The three lowest ³D levels of Li⁺, with the repulsion screened at κ = 0.1

Two electrons move in continuous space around a fixed nucleus of charge 3. In atomic units,
H = p₁²/2 + p₂²/2 − 3/r₁ − 3/r₂ + exp(−0.1r₁₂)/r₁₂.
The ³D sector has L = 2, even parity and antisymmetry in the positions of 1 and 2. Its continuum starts at E∞ = −4.5, the 1s energy of Li²⁺. Enclose its lowest levels E₁ ≤ E₂ ≤ E₃, relative to the binding energies Bₖ = E∞ − Eₖ, taking the bound on E₄ from a homotopy.

Bounds and the final ranges are rounded outwards (lower ends down, upper ends up), but Ritz values along the path to the nearest. Gaps, shortfalls and margins come from the printed numbers, unless stated otherwise.

The start. Dropping exp(−0.1r₁₂)/r₁₂ leaves the hydrogenic H(0), whose lowest ³D levels are at least −5.0000 (1s3d), −4.7813 (1s4d), −4.6800 (1s5d), −4.6250 (1s6d), −4.5919 (1s7d), −4.5704 (1s8d), −4.5556 (1s9d), −4.5450 (1s10d), −4.5372 (1s11d), −4.5313 (1s12d) and −4.5267 (1s13d).

The homotopy. H(t) = H(0) + t × exp(−0.1r₁₂)/r₁₂ increases with t, so a lower bound on a level holds for all later t. Each step picks a t at which level j is still under the known bound ρ on level j + 1, and bounds level j by Temple's inequality, Eⱼ ≥ ⟨H⟩ − σ²/(ρ − ⟨H⟩), for a function of 179 terms with variance σ². It starts from H(0)'s level 5, and rounds each bound down:
t | known | ⟨H(t)⟩ | σ² | new
1 | E₅ ≥ −4.5919 | −4.59733 | 3.52e-7 | E₄ ≥ −4.5974
So the index falls from 5 to 4, and that level's Ritz value at t = 1 is −4.5973.

The lowest Ritz values along the path, in the homotopy's space of 179 terms:
t | E₁ | E₂ | E₃ | E₄
0 | −5.0000 | −4.7813 | −4.6800 | −4.6250
0.25 | −4.9412 | −4.7541 | −4.6660 | −4.6171
0.5 | −4.8885 | −4.7299 | −4.6534 | −4.6099
0.75 | −4.8419 | −4.7084 | −4.6421 | −4.6033
1 | −4.8011 | −4.6895 | −4.6319 | −4.5973

Temple and Lehmann. Take the bound on E₄ as ρ = −4.5974. No level lies between E₃ and ρ, so (H − E₃)(H + 4.5974) ≥ 0. Any ψ with ⟨H⟩ < −4.5974 and variance σ² then gives E₃ ≥ ⟨H⟩ − σ²/(−4.5974 − ⟨H⟩). Temple's bound uses the third Rayleigh–Ritz function, and Lehmann's the function that maximizes the right-hand side, among
ψ = [w₂²P(Ω) + w₁w₂P(Ω − 2) + w₁²P(Ω − 4)] exp(−3r₁ − 0.4r₂) + [w₂²P(Ω − 2) + w₁w₂P(Ω − 3)] exp(−3r₁ − 3r₂) − (1 ↔ 2),
where wⱼ = xⱼ + iyⱼ, and each P(n) is any polynomial of degree n in r₁, r₂, r₁₂ (absent for n < 0). The table gives the Ritz upper bound, that function's variance, the two lower bounds, and the gap from Lehmann to Ritz.
Ω | terms | Ritz | σ² | Temple | Lehmann | gap/B₃ | seconds
1 | 4 | −0.22 | 6.81 | – | – | – | 0.02
2 | 12 | −4.62919 | 2.75e-4 | −4.6379 | −4.6364 | 0.055 | 0.06
3 | 28 | −4.63185 | 2.83e-4 | −4.6401 | −4.6337 | 0.014 | 0.1
4 | 57 | −4.63189 | 1.59e-4 | −4.6366 | −4.63230 | 0.0031 | 0.2
5 | 103 | −4.631939 | 2.79e-5 | −4.63275 | −4.632029 | 6.8e-4 | 0.5
6 | 171 | −4.631945 | 3.01e-6 | −4.632033 | −4.631977 | 2.4e-4 | 1
Up to Ω = 1 the Ritz value exceeds −4.5974, so no lower bound is given. Interval arithmetic certifies −4.631977 ≤ E₃ ≤ −4.631945, and the upper bound gives the scale B₃ ≈ 0.1319.

A certificate of 10 terms:
ψ = (1 − 0.213r₂ + 0.00614r₁₂ − 0.000206r₁r₂ − 0.00125r₂r₁₂ + 0.000204r₁r₁₂ + 0.000931r₂³ + 0.000000159r₁r₂² + 0.0000558r₂²r₁₂) w₂² exp(−3r₁ − 0.4r₂) + (0.817r₁₂) w₂² exp(−3r₁ − 3r₂) − (1 ↔ 2)
has ⟨H⟩ ≈ −4.62541 and σ² ≈ 2.33e-4. Subtracting 2.33e-4/0.02801 gives E₃ ≥ −4.6338, which is 0.014 B₃ short of the upper bound. Refitting without each term in turn, with unrounded coefficients, multiplies the shortfall by 15, 19, 1.2, 1.0, 1.2, 1.0, 29, 1.0, 1.1, 1.4.

Uncertified moments of three trial functions for E₃, where a cusp is the mean logarithmic slope of ψ at contact:
function | Ritz, Ω = 2 | Lehmann, Ω = 2 | Ritz, Ω = 6
⟨r₁⟩ = ⟨r₂⟩ | 9.106 | 9.207 | 7.791
⟨r₁₂⟩ | 17.72 | 17.92 | 15.09
⟨1/r₁₂⟩ | 0.07331 | 0.06923 | 0.09194
cusp in r₁ (Kato's value: −3) | −3.000 | −3.000 | −3.000

Level 2. The lower bound on E₃, rounded down, now serves as ρ = −4.632, with
ψ = [w₂²P(Ω) + w₁w₂P(Ω − 2) + w₁²P(Ω − 4)] exp(−3r₁ − 0.5r₂) + [w₂²P(Ω − 2) + w₁w₂P(Ω − 3)] exp(−3r₁ − 3r₂) − (1 ↔ 2).
Ω | terms | Ritz | σ² | Temple | Lehmann | gap/B₂ | seconds
1 | 4 | −4.6880 | 4.61e-4 | −4.6963 | −4.6959 | 0.042 | 0.02
2 | 12 | −4.6893 | 5.00e-4 | −4.6981 | −4.6934 | 0.022 | 0.04
3 | 28 | −4.68944 | 2.32e-4 | −4.6935 | −4.68965 | 0.0011 | 0.08
4 | 57 | −4.689472 | 5.52e-5 | −4.69044 | −4.689571 | 5.2e-4 | 0.2
5 | 103 | −4.689477 | 8.63e-6 | −4.68963 | −4.689521 | 2.3e-4 | 0.5
6 | 171 | −4.6894776 | 9.37e-7 | −4.689494 | −4.6894860 | 4.4e-5 | 2
So −4.6894860 ≤ E₂ ≤ −4.6894776, and the upper bound gives the scale B₂ ≈ 0.1895.

A certificate of 9 terms:
ψ = (1 − 0.742r₂ + 0.0221r₁₂ + 0.322r₂² − 0.00242r₁r₂ + 0.00243r₁r₁₂ − 0.00147r₁₂² − 0.0318r₂³) w₂² exp(−3r₁ − 0.5r₂) + (−3.2r₂) w₂² exp(−3r₁ − 3r₂) − (1 ↔ 2)
has ⟨H⟩ ≈ −4.655860 and σ² ≈ 8.07e-4. Subtracting 8.07e-4/0.02386 gives E₂ ≥ −4.68969, which is 0.0011 B₂ short of the upper bound. Refitted without each term in turn, the shortfall grows by factors of 1.2, 2.4, 1.4, 9.9, 1.0, 1.0, 1.4, 19, 1.3.

Where the slack in E₂ is. By quadrature, each range of the larger distance holds these shares of the Ritz function's probability and variance:
max(r₁, r₂) | probability at Ω = 5 | σ² at Ω = 2 | σ² at Ω = 5
below 0.2 | < 0.1% | < 0.1% | 0.3%
0.2 to 1 | < 0.1% | 13.2% | 38.8%
1 to 10 | 50.4% | 79.4% | 46.8%
10 to 20 | 49.4% | 7.2% | 6.4%
above 20 | 0.2% | 0.2% | 7.7%

Level 1. The lower bound on E₂, rounded down, now serves as ρ = −4.69, with
ψ = [w₂²P(Ω) + w₁w₂P(Ω − 2) + w₁²P(Ω − 4)] exp(−3r₁ − 1.1r₂) + [w₂²P(Ω − 2) + w₁w₂P(Ω − 3)] exp(−3r₁ − 3r₂) − (1 ↔ 2).
Ω | terms | Ritz | σ² | Temple | Lehmann | gap/B₁ | seconds
0 | 1 | −4.715 | 0.0464 | −6.6 | −6.6 | 6.3 | 0.02
1 | 4 | −4.787 | 0.00912 | −4.882 | −4.837 | 0.17 | 0.02
2 | 12 | −4.7994 | 0.00232 | −4.821 | −4.8031 | 0.012 | 0.08
3 | 28 | −4.80094 | 3.05e-4 | −4.8037 | −4.80124 | 0.0010 | 0.2
4 | 57 | −4.801066 | 2.54e-5 | −4.80130 | −4.801090 | 8.0e-5 | 0.4
5 | 103 | −4.8010725 | 1.47e-6 | −4.801086 | −4.8010747 | 7.3e-6 | 1
6 | 171 | −4.801072846 | 7.83e-8 | −4.80107356 | −4.80107306 | 7.1e-7 | 2
At Ω = 2, by the unrounded values, Lehmann gives up about 0.0019 in ⟨H⟩ to cut σ² from 0.00232 to 5.84e-4. So −4.80107306 ≤ E₁ ≤ −4.801072846, and the upper bound gives the scale B₁ ≈ 0.3011.

A certificate of 8 terms:
ψ = (r₂ + 0.037r₁₂ − 0.17r₂² − 0.054r₁r₂ + 0.053r₁r₁₂ + 0.043r₂³) w₂² exp(−3r₁ − 1.1r₂) + (0.77 + 0.98r₂) w₂² exp(−3r₁ − 3r₂) − (1 ↔ 2)
has ⟨H⟩ ≈ −4.80076 and σ² ≈ 1.98e-4. Subtracting 1.98e-4/0.11076 gives E₁ ≥ −4.8026, which is 0.0051 B₁ short of the upper bound. Refitted without each term in turn, the shortfall grows by factors of 22, 2.3, 2.9, 2.2, 2.2, 6.1, 2.6, 1.6.

What mattered for E₁. With the space at Ω = 5 restricted in one way at a time, the unrounded bounds lie this far from the unrounded Ritz value at Ω = 6, in units of B₁:
restriction | terms | Ritz above | Lehmann below
full space | 103 | 8.9e-7 | 5.9e-6
without exp(−3r₁ − 3r₂) | 80 | 8.0e-6 | 4.4e-5
no r₁₂ in P | 46 | 3.6e-4 | 0.011
even powers of r₁₂ in P | 65 | 1.9e-5 | 0.0024
P linear in r₁₂ | 75 | 4.0e-6 | 3.6e-4
P quadratic in r₁₂ | 91 | 9.7e-7 | 2.2e-5
only the factor w₂² | 76 | 4.7e-6 | 2.1e-4

What the starting level buys:
start at t = 0 | steps in t | E₄ ≥ | margin over E₃'s upper bound, in B₃
E₄ ≥ −4.625 | none | −4.625 | 0.053
E₅ ≥ −4.5919 | 1 | −4.5974 | 0.26
E₆ ≥ −4.5704 | 1, 1 | −4.5974 | 0.26
E₇ ≥ −4.5556 | 1, 1, 1 | −4.5974 | 0.26
E₈ ≥ −4.545 | 1, 1, 1, 1 | −4.5974 | 0.26
E₉ ≥ −4.5372 | 1, 1, 1, 1, 1 | −4.5974 | 0.26
E₁₀ ≥ −4.5313 | 1, 1, 1, 1, 1, 1 | −4.5974 | 0.26
E₁₁ ≥ −4.5267 | 1, 1, 1, 1, 1, 1, 1 | −4.5974 | 0.26

What follows. One unit of energy is about 27.211 eV, and the approximate values come from the lower ends. The last 2 columns show how far each lower bound falls short of the best upper one, divided by that level's scale.
k | Bₖ | ≈ Bₖ in eV | H(0) | Lehmann
1 | 0.301072846 to 0.301073060 | 8.19 | 0.66 | 7.1e-7
2 | 0.1894776 to 0.1894860 | 5.16 | 0.48 | 4.4e-5
3 | 0.131945 to 0.131977 | 3.59 | 0.36 | 2.4e-4
The fourth ³D level is bound by at most 0.098.